When does a Dirac level dive? Critical couplings of the softened Coulomb field (r + 0.1)/(r² + 0.1r + 0.01) in two dimensions

In the continuum in two dimensions (ħ = c = 1, unit mass), the radial Dirac equations are G′ + κG/r = (1 + E − V)F and F′ − κF/r = (1 − E + V)G. Here V = −ζf, with f = (r + 0.1)/(r² + 0.1r + 0.01). For κ = −1/2, 1/2 and −3/2, bound the ζ at which the lowest level reaches the lower continuum, E = −1. Errors are relative to that ζ.

Bounds are rounded outwards (lower ones down, upper ones up). Errors come from the printed numbers.

At E = −1, eliminating F leaves the form ∫[(G′ + κG/r)²/(ζf) + (2 − ζf)G²] dr, which is positive until the level dives. Completing the square with any y(r) gives ζ ≥ inf L, where L = (2 + y′ − 2κy/r)/((1 + y²)f). Setting the form to zero for a trial G, with averages in G², gives ζ ≤ (1 + √(1 + PK))/P, with P = ⟨f⟩ and K = ⟨(G′/G + κ/r)²/f⟩. From a simple start, and with coefficients from convex optimization, each step adds the term that does best and can be rounded and proved in interval arithmetic, with near ties going to the shorter formula. A few of the others, picked by rank, are compared with it, using unrounded and uncertified optima. The tables give L at a few radii, the lower bound's error, and the time to round and prove it. Errors are measured from the middle of a validated node count's interval.

Take κ = −1/2.
1. With y = 0.7, L = (2 + 0.7/r)/(1.49f) ≥ 0.84, tightest at r ≈ 0.16.
2. Adding ln(1 + 10r) removes 95% of the error. That gain would be 97% as large with 1/(0.5 + r) and 56% with 1/(0.1 + r). The constant drops out. With y = 0.635 ln(1 + 10r), y′ + y/r = 0.635(ln(1 + 10r)/r + 10/(1 + 10r)) and L ≥ 1.193, tightest at r ≈ 0.22.
3. Adding ln(1 + 50r) removes 64% of the error. That gain would be 95% as large with r/√(0.0004 + r²) and 18% with r e^(−2r). With y = 0.72 ln(1 + 10r) − 0.0427 ln(1 + 50r), y′ + y/r = 0.72 ln(1 + 10r)/r + 7.2/(1 + 10r) − 0.0427(ln(1 + 50r)/r + 50/(1 + 50r)) and L ≥ 1.2045, tightest at r ≈ 0.084 and 0.51.
A node count gives 1.21093 < ζ < 1.21094.
step | L(0.02) | L(0.084) | L(0.22) | L(0.53) | L(1) | error | time
1 | 2.57 | 0.96 | 0.87 | 1.22 | 1.83 | 31% | 20 ms
2 | 1.334 | 1.210 | 1.193 | 1.203 | 1.247 | 1.5% | 50 ms
3 | 1.2290 | 1.2047 | 1.2107 | 1.2046 | 1.2275 | 0.53% | 90 ms
G = √r e^(−3r) has P ≈ 3.80074 and K = ⟨3²/f⟩ ≈ 3.27175, so ζ ≤ 1.228 (1.4%).

Take κ = 1/2.
1. With y = −0.7, L = (2 + 0.7/r)/(1.49f) ≥ 0.84, tightest at r ≈ 0.16.
2. Adding 1/√r removes 90% of the error. That gain would be 92% as large with 1/(0.05 + r). With y = 1.1 − 0.744/√r, y′ − y/r = −1.1/r + 1.116/r^(3/2) and L ≥ 1.522, tightest at r ≈ 0.077 and 0.47.
3. Adding r/√(0.04 + r²) removes 65% of the error. That gain would be 81% as large with r/(0.0025 + r²). With y = 2.6 − 1.067/√r − 1.087r/√(0.04 + r²), y′ − y/r = −2.6/r + 1.6005/r^(3/2) + 1.087r²/(0.04 + r²)^(3/2) and L ≥ 1.572, tightest at r ≈ 0.048, 0.22 and 0.55.
A node count gives 1.59886 < ζ < 1.59887.
step | L(0.02) | L(0.076) | L(0.2) | L(0.5) | L(1) | error | time
1 | 2.57 | 1.00 | 0.86 | 1.18 | 1.83 | 47% | 10 ms
2 | 1.927 | 1.524 | 1.590 | 1.524 | 1.806 | 4.8% | 60 ms
3 | 1.705 | 1.590 | 1.573 | 1.574 | 1.678 | 1.7% | 0.2 s
G = r^(3/2) e^(−5r) has P ≈ 2.88300 and K = ⟨(2/r − 5)²/f⟩ ≈ 4.62138, so ζ ≤ 1.660 (3.8%). G = r³ e^(−14r^(1/3)) has P ≈ 2.73127 and K = ⟨(3.5/r − 14/(3r^(2/3)))²/f⟩ ≈ 3.80260, so ζ ≤ 1.6016 (0.17%).

Take κ = −3/2.
1. With y = 0.8, L = (2 + 2.4/r)/(1.64f) ≥ 1.97, tightest at r ≈ 0.25.
2. Adding 1/(0.5 + r) removes 94% of the error. That gain would be 96% as large with ln(1 + 5r). With y = 2 − 0.924/(0.5 + r), y′ + 3y/r = 6/r − 1.848(3 + 4r)/(r(1 + 2r)²) and L ≥ 2.242, tightest at r ≈ 0.15 and 0.63.
3. Adding r/(0.04 + r²) removes 58% of the error. That gain would be 97% as large with r/√(0.01 + r²). With y = 1.97 − 0.96/(0.5 + r) + 0.0273r/(0.04 + r²), y′ + 3y/r = 5.91/r − 1.92(3 + 4r)/(r(1 + 2r)²) + 1.365(2 + 25r²)/(1 + 25r²)² and L ≥ 2.253, tightest at r ≈ 0.11 and 0.45.
A node count gives 2.26082 < ζ < 2.26083.
step | L(0.06) | L(0.15) | L(0.3) | L(0.6) | L(1) | error | time
1 | 3.14 | 2.09 | 1.98 | 2.25 | 2.71 | 13% | 10 ms
2 | 2.450 | 2.243 | 2.255 | 2.243 | 2.271 | 0.83% | 60 ms
3 | 2.2839 | 2.2542 | 2.2543 | 2.2558 | 2.2998 | 0.35% | 0.2 s
G = r^(3/2) e^(−5.4r) has P ≈ 3.06684 and K = ⟨5.4²/f⟩ ≈ 11.5210, so ζ ≤ 2.292 (1.4%). G = r² e^(−7.9√r) has P ≈ 2.89927 and K = ⟨(0.5/r − 3.95/√r)²/f⟩ ≈ 10.3363, so ζ ≤ 2.2644 (0.16%).

The local and trial bounds alone prove that κ = −1/2 dives before κ = 1/2, and prove that κ = 1/2 dives before κ = −3/2.